The order of the levels of a harmonic trap with a Gaussian plug

In the continuum in three dimensions, H = −½∇² + V(r) (ħ = 1, unit mass), with V(r) = r²/2 + e^(−0.5r²). A level's label starts with its number of radial nodes plus one. In what order do the lowest levels come, and how short a proof does each step have?

Bounds are rounded outwards (lower ones down, upper ones up), and each staircase's heights away from the curve that it bounds, sometimes with an extra margin. Gaps between levels come from the printed numbers.

At a fixed energy ε, the reduced radial function obeys w″ = Qw, with Q = ℓ(ℓ + 1)/r² + 2(V − ε). By Sturm's theorem its zeros count the sector's levels below ε, and raising Q can only remove zeros. So a staircase above Q can prove that one level is below ε, and a staircase below Q that the next is above. The table lists consecutive levels from a validated integration, with the running number of states, not counting spin. It then gives the uncertified kinetic energy, the gap to the next level, between the middles of their intervals and relative to the lower one's kinetic energy, a separating ε, and the fewest steps found for the two staircases, with at most 60 each and round radii.

level | E between | states | ⟨T⟩ | gap | ε | steps
1s | 2.0162 and 2.0163 | 1 | 0.624 | 132% | 2.3 | 5 + 2
1p | 2.842 and 2.843 | 4 | 1.11 | 80% | 3.3 | 8 + 4
1d | 3.729 and 3.730 | 9 | 1.62 | 6.3% | 3.78 | 57 + 37
2s | 3.831 and 3.832 | 10 | 1.65 | 50% | 4.2 | 7 + 3
1f | 4.653 and 4.654 | 17 | 2.14 | 5.0% | – | none found
2p | 4.759 and 4.760 | 20 | 2.16 | 39% | 5.2 | 14 + 4
1g | 5.6033 and 5.6034 | 29 | 2.66 | 3.6% | – | none found
2d | 5.6981 and 5.6982 | 34 | 2.66 | 2.2% | – | none found
3s | 5.7564 and 5.7565 | 35 | 2.68 | – | – | –

Three of these pairs of staircases are written out below. On a step of height ±k², let a be k times its length. Then y = w′/w becomes k(y + k tanh a)/(k + y tanh a) for +k², and k(y − k tan a)/(k + y tan a) for −k². w starts at zero, and the last step adds a zero if it's entered with y < −k. A wall is an infinitely high step, which starts w at zero or ends the count. Each row gives the radius where a step ends, its height (proved in interval arithmetic), a, the new y and the zeros so far. The proof itself uses unrounded a and y.

For 1p < 3.3, Q = 2/r² − 6.6 + r² + 2e^(−0.5r²), and a staircase above Q must give at least one zero:
r | height | a | y | zeros
0.37 | wall | – | ∞ | 0
0.68 | 10.02 | 0.9813 | 4.200 | 0
0.99 | −0.22 | 0.1454 | 1.788 | 0
1.8 | −2.34 | 1.239 | −0.6041 | 0
2.15 | −1.34 | 0.4052 | −1.418 | 0
2.6 | 0.53 | 0.3276 | −3.094 | 0
3.6 | 6.52 | 2.553 | 2.898 | 1
∞ | wall | – | – | 1

For 1d > 3.3, Q = 6/r² − 6.6 + r² + 2e^(−0.5r²), and a staircase below Q must give no zeros:
r | height | a | y | zeros
0.96 | 2.09 | 1.388 | 1.638 | 0
2.45 | −1.17 | 1.612 | −0.7797 | 0
3.3 | 0.5 | 0.6010 | −0.9813 | 0
∞ | 4.84 | – | k ≈ 2.200 | 0

For 2s < 4.2, Q = −8.4 + r² + 2e^(−0.5r²), and a staircase above Q must give at least two zeros:
r | height | a | y | zeros
1.05 | −6.14 | 2.602 | −4.136 | 0
2 | −4.12 | 1.928 | 0.2011 | 1
2.3 | −2.96 | 0.5161 | −0.7269 | 1
2.6 | −1.57 | 0.3759 | −1.584 | 1
3 | 0.63 | 0.3175 | −3.465 | 1
4 | 7.61 | 2.759 | 2.961 | 2
∞ | wall | – | – | 2

For 1f > 4.2, Q = 12/r² − 8.4 + r² + 2e^(−0.5r²), and a staircase below Q must give no zeros:
r | height | a | y | zeros
1.2 | 2.34 | 1.836 | 1.610 | 0
2.8 | −1.15 | 1.716 | −0.9650 | 0
∞ | 1.01 | – | k ≈ 1.005 | 0

For 2p < 5.2, Q = 2/r² − 10.4 + r² + 2e^(−0.5r²), and a staircase above Q must give at least two zeros:
r | height | a | y | zeros
0.24 | wall | – | ∞ | 0
0.44 | 26.33 | 1.026 | 6.643 | 0
0.63 | 1.94 | 0.2646 | 3.136 | 0
0.82 | −3.32 | 0.3462 | 1.529 | 0
1.05 | −5.32 | 0.5305 | 0.1268 | 0
1.7 | −6.33 | 1.635 | 177.1 | 1
2.25 | −4.78 | 1.202 | 0.8129 | 1
2.45 | −3.96 | 0.3980 | −0.02027 | 1
2.65 | −3.03 | 0.3481 | −0.6548 | 1
2.85 | −1.99 | 0.2821 | −1.229 | 1
3.1 | −0.56 | 0.1871 | −1.989 | 1
3.4 | 1.34 | 0.3473 | −3.760 | 1
4.3 | 8.2 | 2.577 | 3.119 | 2
∞ | wall | – | – | 2

For 1g > 5.2, Q = 20/r² − 10.4 + r² + 2e^(−0.5r²), and a staircase below Q must give no zeros:
r | height | a | y | zeros
1.4 | 2.51 | 2.218 | 1.622 | 0
2.75 | −1.26 | 1.515 | −0.6880 | 0
3.2 | −0.15 | 0.1743 | −1.100 | 0
∞ | 1.8 | – | k ≈ 1.342 | 0